Four bosons in a row of four wells, in one dimension

Four bosons (ħ = m = 1) move in the continuum on the whole line, in the potential v(x) = −5.5 exp(−(x + 4.5)²/0.5625) − 6 exp(−(x + 1.5)²/0.5625) − 5 exp(−(x − 1.5)²/0.5625) − 5.5 exp(−(x − 4.5)²/0.5625). They have the Rydberg-dressed repulsion w(r) = 0.5/[1 + r⁶]. E is the lowest level, and E′ the second level.

Bounds, including those on v and orbital energies, are rounded outwards (lower ones down, upper ones up). Gaps come from the printed numbers.

Cutting the line at ±8 with Neumann conditions can only lower E, and v ≥ −0.001 outside. With one, two, three or four particles out there, their repulsion dropped and the rest bounded as below, the energy is at least −11.278 − 0.001 = −11.279, −7.653 − 2 × 0.001 = −7.655, −4.027 − 3 × 0.001 = −4.030 or −4 × 0.001 = −0.004. So a lower bound for |x| < 8 holds on the whole line, up to −11.279.

Inside the cuts, orbitals 1 to 4 have energies of at least −4.027, −3.625, −3.625, −3.228. Dropping w gives E ≥ −4 × 4.027 = −16.108.

A preliminary trial state gives E ≤ −14.84. Bazley's inequality w ≥ P[P(w + c)⁻¹P]⁻¹P − c holds for any projection P and shift c > 0. If P keeps the orbital products with energy under the cutoff −14.84 + 6c, all others stay at or above −14.84, and a finite matrix gives the bound. Projected singly, the pairs in the orbitals (1,1,1,1), even or odd under exchange, would trade means for harmonic means:
pair | number | ⟨w⟩ | 1/⟨1/(w + 0.1)⟩ − 0.1
(1,1) even | 6 | 0.451 | 0.403
First order is about −16.108 + 6 × 0.451 ≈ −13.402. The cutoff −14.24 keeps 22 states and gives −14.895. The best trial state's main configurations in the first eight orbitals have these uncertified weights.
orbitals | energy | in that matrix's lowest state | in the best trial state
(1,1,2,3) | −2 × 4.027 − 3.625 − 3.625 = −15.304 | 0.9927 | 0.9926
(1,1,1,2) | −3 × 4.027 − 3.625 = −15.706 | 0.0059 | 0.0053
(1,2,3,4) | −4.027 − 3.625 − 3.625 − 3.228 = −14.505 | 0.0003 | 0.0006
(1,1,3,3) | −2 × 4.027 − 2 × 3.625 = −15.304 | 0.0005 | 0.0005
(1,1,2,2) | −2 × 4.027 − 2 × 3.625 = −15.304 | 0.0005 | 0.0005
all others | – | 0.0001 | 0.0005

Rayleigh–Ritz with walls at ±8 gives upper bounds, and gaps are relative to w's effect, 1.26.
c | cutoff | Neumann states | lower | upper | gap | time
0.1 | −14.24 | 22 | −14.895 | −14.848 | 3.7% | 40 ms
0.5 | −11.84 | 67 | −14.864 | −14.848 | 1.3% | 50 ms
1 | −8.84 | 273 | −14.8525 | −14.8495 | 0.24% | 80 ms
1.5 | −5.84 | 810 | −14.85050 | −14.84982 | 0.054% | 0.38 s
So −14.85050 ≤ E ≤ −14.84982. Removing particles in turn leaves three particles in [−11.27737, −11.27733], costing 3.57245 to 3.57317, then two particles in [−7.65267, −7.65266], costing 3.62466 to 3.62471, then one particle in [−4.02678, −4.02677], costing 3.62588 to 3.62590.

The same method encloses the other states.
state | bound without w (inside the cuts) | main orbitals and weight | lower | upper | minus E
second level | −15.706 | (1,2,3,4), 79% | −14.50553 | −14.50537 | [0.34429, 0.34513]
third level | −15.706 | (1,1,2,4), 77% | −14.45517 | −14.45443 | [0.39465, 0.39607]

Other repulsions give:
w | E | E′ − E
0.05/[1 + r⁶] | [−15.83691, −15.83685] | [0.26700, 0.26709]
0.125/[1 + r⁶] | [−15.43591, −15.43564] | [0.06774, 0.06816]
0.25/[1 + r⁶] | [−15.0818, −15.0807] | [0.0481, 0.0516]
0.75/[1 + r⁶] | [−14.6305, −14.6244] | [0.13098, 0.13747]